Three proposed lower bounds for three attracting masses, 3, 3 and 7

In the 3D continuum (ħ = 1), three particles with masses 3, 3 and 7 have
H = p₁²/6 + p₂²/6 + p₃²/14 − 2/r₁₂ − 5/r₁₃ − 3/r₂₃.
E is the bottom of the spectrum at zero total momentum, with no exchange symmetry imposed.
Test these claims.
(a) Replace each −g/r by its tangent in r², −3g/(2d) + gr²/(2d³), with g/d³ = 20mᵢmⱼ. All six modes then have frequency √260, so E ≥ 3√260 − 1.5·(720^(1/3) + 10500^(1/3) + 3780^(1/3)).
(b) The local energy of exp(−3r₁₂/2 − 21r₁₃/4 − 3.15r₂₃) is at least its value for a large triangle, where the 1/r terms vanish and no cosine exceeds 1: E ≥ (−3 − 105/4 − 9.45 − 21/2 − 6.3 − 9.45)/4.
(c) With reduced masses 3/2, 2.1 and 2.1, no pair can lie below its own ground state, so E ≥ −3 − 105/4 − 9.45.

Final and intermediate bounds are rounded outwards (lower ones down, upper ones up) unless marked otherwise, with their coefficients rounded in the safe direction. The gap comes from the printed bounds.

1. A trial state. Any state's mean energy bounds E from above. Put r₁₂ = x + y, r₁₃ = x + z, r₂₃ = y + z, with volume r₁₂r₁₃r₂₃ dx dy dz. For the weight exp(−αx − βy − γz), let Π = αβγ. In units of 1/Π³, the overlap (the integral of 1) is 2(α + β + γ)(αβ + αγ + βγ) − 4Π, and the integral of 1/r₁₂ is 2α²β² + (α + β + γ)Π. By parts, ψ = e^(−F) has ⟨p²⟩ = ⟨∇²F⟩/2. Take ψ = exp(−r₁₂/2 − 3r₁₃/2 − r₂₃).
ψ² has (α, β, γ) = (4, 3, 5), Π = 60 and overlap 2·12·47 − 4·60 = 888. 1/r₁₂ gives 2·12² + 720 = 1008, 1/r₁₃ gives 2·20² + 720 = 1520 and 1/r₂₃ gives 2·15² + 720 = 1170.
Then p₁² gives (1/2)·1008 + (3/2)·1520 = 2784, p₂² gives (1/2)·1008 + 1170 = 1674 and p₃² gives (3/2)·1520 + 1170 = 3450. The kinetic energy is (1/6)·2784 + (1/6)·1674 + (1/14)·3450 = 6926/7 and the net attraction is 2·1008 + 5·1520 + 3·1170 = 13126.
Multiplying the exponents by λ gives ⟨H⟩ ≤ 1.1143λ² − 14.781λ. At λ ≈ 6.632, E ≤ −14.781²/(4·1.1143) ≤ −49.01.

2. A bound that holds. Each of these momenta is conjugate to its pair's separation, and is squared using p₁ + p₂ + p₃ = 0:
k₁₂ = p₁/3 − 2p₂/3, k₁₂² = p₁²/3 + 2p₂²/3 − 2p₃²/9
k₁₃ = 2p₁/3 − p₃/3, k₁₃² = 2p₁²/3 − 2p₂²/9 + p₃²/3
k₂₃ = 5p₂/6 − p₃/6, k₂₃² = −5p₁²/36 + 5p₂²/6 + p₃²/6
The kinetic energy is at least 0.126k₁₂² + 0.219k₁₃² + 0.157k₂₃², term by term:
p₁²: (1/3)·0.126 + (2/3)·0.219 − (5/36)·0.157 ≤ 1/6
p₂²: (2/3)·0.126 − (2/9)·0.219 + (5/6)·0.157 ≤ 1/6
p₃²: −(2/9)·0.126 + (1/3)·0.219 + (1/6)·0.157 ≤ 1/14
As ak² − g/r ≥ −g²/(4a), E ≥ −(4/0.126 + 25/0.219 + 9/0.157)/4 ≥ −50.81.

3. The claims.
(a) comes to −21.29 (rounded down), and is false: the trial state lies at least 27.72 below it. −1/r is concave in r², so its tangents lie above it, and the number is an upper bound.
(b) comes to −16.24 (rounded down), and is false: the trial state lies at least 32.77 below it. Those exponents are half the cusp values, so −1/r₁₂ − 5/(2r₁₃) − 3/(2r₂₃) is left over and the local energy has no lower bound.
(c) comes to −38.7, and is false: the trial state lies at least 10.31 below it. At zero total momentum the pairs' kinetic energies add up to the total only with the weights (mᵢ + mⱼ)/13, which are 6/13, 10/13 and 10/13.

Result: −50.81 ≤ E ≤ −49.01. The gap is 3.7% of the trial state's total binding, 49.01.